Weighted clusters for the spin-1/2 XXZ model on a five-coordinated tetragonal net, J = (1, 0.4, 0.5), Δ = 0.5

Spins 1/2 sit on an infinite five-coordinated tetragonal net. Its 3D cell has four sites (A1 to A4), and A2(1,1,1) is A2 shifted by (1,1,1) cells. Each cell's ten bonds form three symmetry classes:
class 1, J₁ = 1: A1–A2(1,1,1), A1–A4, A2–A3, A3–A4(0,0,1) (making chains)
class 2, J₂ = 0.4: A1–A3(1,1,0), A2–A4(0,−1,0) (making dimers)
class 3, J₃ = 0.5: A1–A2, A1–A4(0,1,1), A2–A3(−1,0,−1), A3–A4 (making chains)
H = Σ J (SˣᵢSˣⱼ + SʸᵢSʸⱼ + Δ SᶻᵢSᶻⱼ) counts each bond once, with Δ = 0.5 and ħ = 1. Bound the ground-state energy per site, e.

Bounds are rounded outwards (lower ones down, upper ones up). Unless stated otherwise, gaps and percentages come from the printed numbers.

Let t₁, t₂, t₃ be the means of ⟨SˣSˣ + SʸSʸ⟩ over each class and z₁, z₂, z₃ those of ⟨SᶻSᶻ⟩ over each class. Then e = t₁ + 0.2 t₂ + 0.5 t₃ + 0.5 z₁ + 0.1 z₂ + 0.25 z₃. One bond splits by its total Sᶻ, with levels −0.625, 0.375, 0.125 in class 1; −0.25, 0.15, 0.05 in class 2; −0.3125, 0.1875, 0.0625 in class 3. Term by term, e ≥ −0.625 − (1/2) × 0.25 − 0.3125 = −1.0625.

Any state bounds e from above. These repeat a unit along the given cell vectors, perhaps with commuting or disjoint gates on top, so that interval arithmetic can evaluate them on the infinite lattice.
optimized unit | repeated by | e ≤
four unentangled spins | (1,0,0) (0,1,0) (0,0,1) | −0.325 + 10⁻⁶
four spins with 10 commuting gates exp(−iθSᶻSᶻ), one a bond, in local axes | (1,0,0) (0,1,0) (0,0,1) | −0.4120
one 16-site cluster | (1,1,0) (1,0,1) (0,2,2) | −0.4022
one 16-site cluster joined by four 4-site gates | (1,1,0) (1,0,1) (0,2,2) | −0.4190

For Anderson's cluster bound, spread one cell's total couplings, 4 for t₁, 0.8 for t₂, 2 for t₃, 2 for z₁, 0.4 for z₂ and 1 for z₃, over the matching terms in a cluster, to make an operator W. Averaged over its symmetry copies, ⟨W⟩ = 4e in the ground state, so e ≥ λ/4 for its lowest eigenvalue λ. The weights can be tuned, and other terms added with weights that cancel over equivalent places, since neither changes that average. These are six of 50 clusters tried with tuned weights, each the best trade-off of bound and simplicity in its size range, except V, picked as a weaker contrast:
I, a square with two of its twelve neighbours: A1, A2, A3, A4, A3(0,0,−1), A1(−1,−1,−1)
II, a pentagon with three of its 14 neighbours: A1, A2, A1(−1,−1,−1), A3(0,0,−1), A4, A3, A3(−1,0,−1), A2(0,1,0)
III, a class-1 bond with six of its eight neighbours and two further sites: A1, A2(1,1,1), A3(0,1,0), A4(0,1,1), A3(1,1,1), A3(1,1,0), A1(1,1,1), A4(1,1,1), A4, A2(0,1,0)
IV, A1 with its five neighbours and five further sites: A1, A2(1,1,1), A4, A4(0,1,1), A2, A3(1,1,0), A3(0,1,0), A2(0,1,0), A4(1,1,1), A3(1,1,1), A1(1,1,1)
V, a square with eight of its twelve neighbours: A1, A2, A3, A4, A3(0,0,−1), A1(−1,−1,−1), A2(0,1,0), A4(0,−1,0), A1(0,−1,−1), A3(−1,0,−1), A1(−1,−1,0), A3(1,1,0)
VI, a class-2 bond with six of its eight neighbours and six further sites: A1, A3(1,1,0), A2(1,1,1), A4(1,1,1), A4, A2(1,1,0), A4(0,1,1), A2(2,1,1), A1(1,0,0), A3(0,1,0), A2(0,1,0), A4(1,0,0), A1(1,1,1), A3(1,1,1)

The table has certified lower bounds on e, with the number of free weights in brackets. The gap is from a row's best bound to the best trial state's energy, relative to that energy's magnitude, 0.4190.
cluster | sites | bonds by class | equal weights | tuned weights | added pair terms | added four-site terms | gap | seconds
I | 6 | 4+1+2 | −0.5648 | −0.5326 (2) | none free | none free | 27% | 0.3
II | 8 | 4+2+3 | −0.5241 | −0.4964 (12) | −0.4842 (24) | not run | 16% | 0.5
III | 10 | 7+2+4 | −0.5087 | −0.4851 (20) | −0.4745 (42) | not run | 13% | 1
IV | 11 | 7+2+5 | −0.5141 | −0.4786 (22) | −0.4665 (54) | not run | 11% | 4
V | 12 | 4+5+4 | −0.5413 | −0.4908 (8) | −0.4733 (20) | not run | 13% | 4
VI | 14 | 10+3+6 | −0.4990 | −0.4752 (14) | −0.4670 (34) | not run | 11% | 12
On IV, tuned weights close 37% of the gap from −0.5141 and added pair terms 13%. The 11 sites of IV beat the 12 of V by 0.0068.

Number the sites of V from 1 to 12. Each row's terms share its weight evenly.
for | terms | equal weight | mean in a ground state of that W | tuned weight
t₁ | 1–4, 2–3 | 2 | −0.306 | 1.51
t₁ | 2–6, 4–5 | 2 | −0.354 | 2.49
t₂ | 1–12, 3–11 | 0.32 | −0.286 | 0
t₂ | 2–8, 4–7 | 0.32 | −0.203 | 0.09
t₂ | 5–6 | 0.16 | 0.178 | 0.71
t₃ | 1–2, 3–4 | 1 | −0.207 | 1.46
t₃ | 2–10, 4–9 | 1 | −0.250 | 0.54
z₁ | 1–4, 2–3 | 1 | −0.091 | 1.65
z₁ | 2–6, 4–5 | 1 | −0.121 | 0.35
z₂ | 1–12, 3–11 | 0.16 | −0.062 | 0
z₂ | 2–8, 4–7 | 0.16 | −0.006 | 0.42
z₂ | 5–6 | 0.08 | −0.004 | −0.02
z₃ | 1–2, 3–4 | 0.5 | −0.032 | 0.39
z₃ | 2–10, 4–9 | 0.5 | −0.040 | 0.61
Equal weights let t₂ be −0.286 on 1–12 but 0.178 on the equivalent 5–6. Tuning gives these two terms the weights 0 and 0.71, and both means become −0.070 in a mixture of the tuned W's lowest states. For total Sᶻ = 1, 2, 3, 4, 5, W's lowest levels are −1.9635, −1.9635, −1.9635, −1.9328, −0.7375, and no other sector goes below the least of them. With these rounded weights, interval Cholesky factorization proves W ≥ −1.9635, so e ≥ −0.4909. The table's −0.4908 comes from a separate certificate, with the weights tuned to seven decimals.

That optimum still tells apart operators that the lattice makes equivalent. Added terms equalize the sets (a), (b) and (c) in turn, each the best of up to four tried, using three of the twelve further free weights.
set | added terms | mean just before its turn | weight
(a) | SˣSˣ + SʸSʸ on 2–4 | 0.103 | −0.83
(a) | SˣSˣ + SʸSʸ on 5–9, 6–10 | 0.205 | 0.83
(b) | SˣSˣ + SʸSʸ on 1–7, 3–8 | 0.100 | 0.48
(b) | SˣSˣ + SʸSʸ on 2–5, 4–6 | −0.027 | −0.48
(c) | SˣSˣ + SʸSʸ on 2–7, 4–8 | 0.090 | −0.07
(c) | SˣSˣ + SʸSʸ on 5–10, 6–9 | 0.214 | 0.07
The 14 earlier weights are now 1.37, 2.63, 0, 0.67, 0.13, 0.65, 1.35, 1.94, 0.06, 0, 0.31, 0.09, 0.88, 0.12. With this rounding, W ≥ −1.9006, so e ≥ −0.4752, a gain of 0.0157. With unrounded weights, the three steps bring 43%, 49% and 8% of the gain. The table's −0.4733 comes from a separate certificate, with all 20 free weights tuned to seven decimals.

The best lower bound is the table's entry for IV with added pair terms, whose certificate isn't printed. So −0.4665 ≤ e ≤ −0.4190, which is 0.0940 to 0.1415 below the unentangled state's −0.325. Diagonalizing 16 sites with periods (1,1,2) (1,1,0) (1,−1,0) gives an uncertified −0.4466.
uncertified mean | optimum of cluster IV | best trial state | difference × coefficient in e
t₁ | −0.2894 | −0.2995 | −0.0101
t₂ | −0.0644 | 0.1514 | 0.0432
t₃ | −0.1888 | −0.1916 | −0.0014
z₁ | −0.1101 | −0.0952 | 0.0075
z₂ | −0.0247 | 0.0011 | 0.0026
z₃ | −0.0491 | −0.0263 | 0.0057
The last column adds up to 0.0475, which is cluster IV's gap.

Retuning cluster IV, without added terms, at other values of Δ gives these bounds, beside some of its uncertified means:
Δ | e ≥ | z₁ | z₂ | z₃
−0.1 | −0.4040 | −0.08 | −0.02 | −0.04
0.1 | −0.4255 | −0.09 | −0.03 | −0.04
0.3 | −0.4504 | −0.10 | −0.04 | −0.05
0.7 | −0.5102 | −0.12 | −0.05 | −0.07
0.9 | −0.5449 | −0.13 | −0.05 | −0.08
1.3 | −0.6226 | −0.15 | −0.03 | −0.10
Used as a trial state at another Δ, the original ground state has energy e + (z₁ + 0.2 z₂ + 0.5 z₃)(Δ − 0.5), which can't be below that row's bound. Since e ≤ −0.4190, Δ = 1.3 gives z₁ + 0.2 z₂ + 0.5 z₃ ≥ (−0.6226 + 0.4190)/0.8 ≥ −0.255 and Δ = −0.1 gives z₁ + 0.2 z₂ + 0.5 z₃ ≤ (−0.4040 + 0.4190)/(−0.6) ≤ −0.025.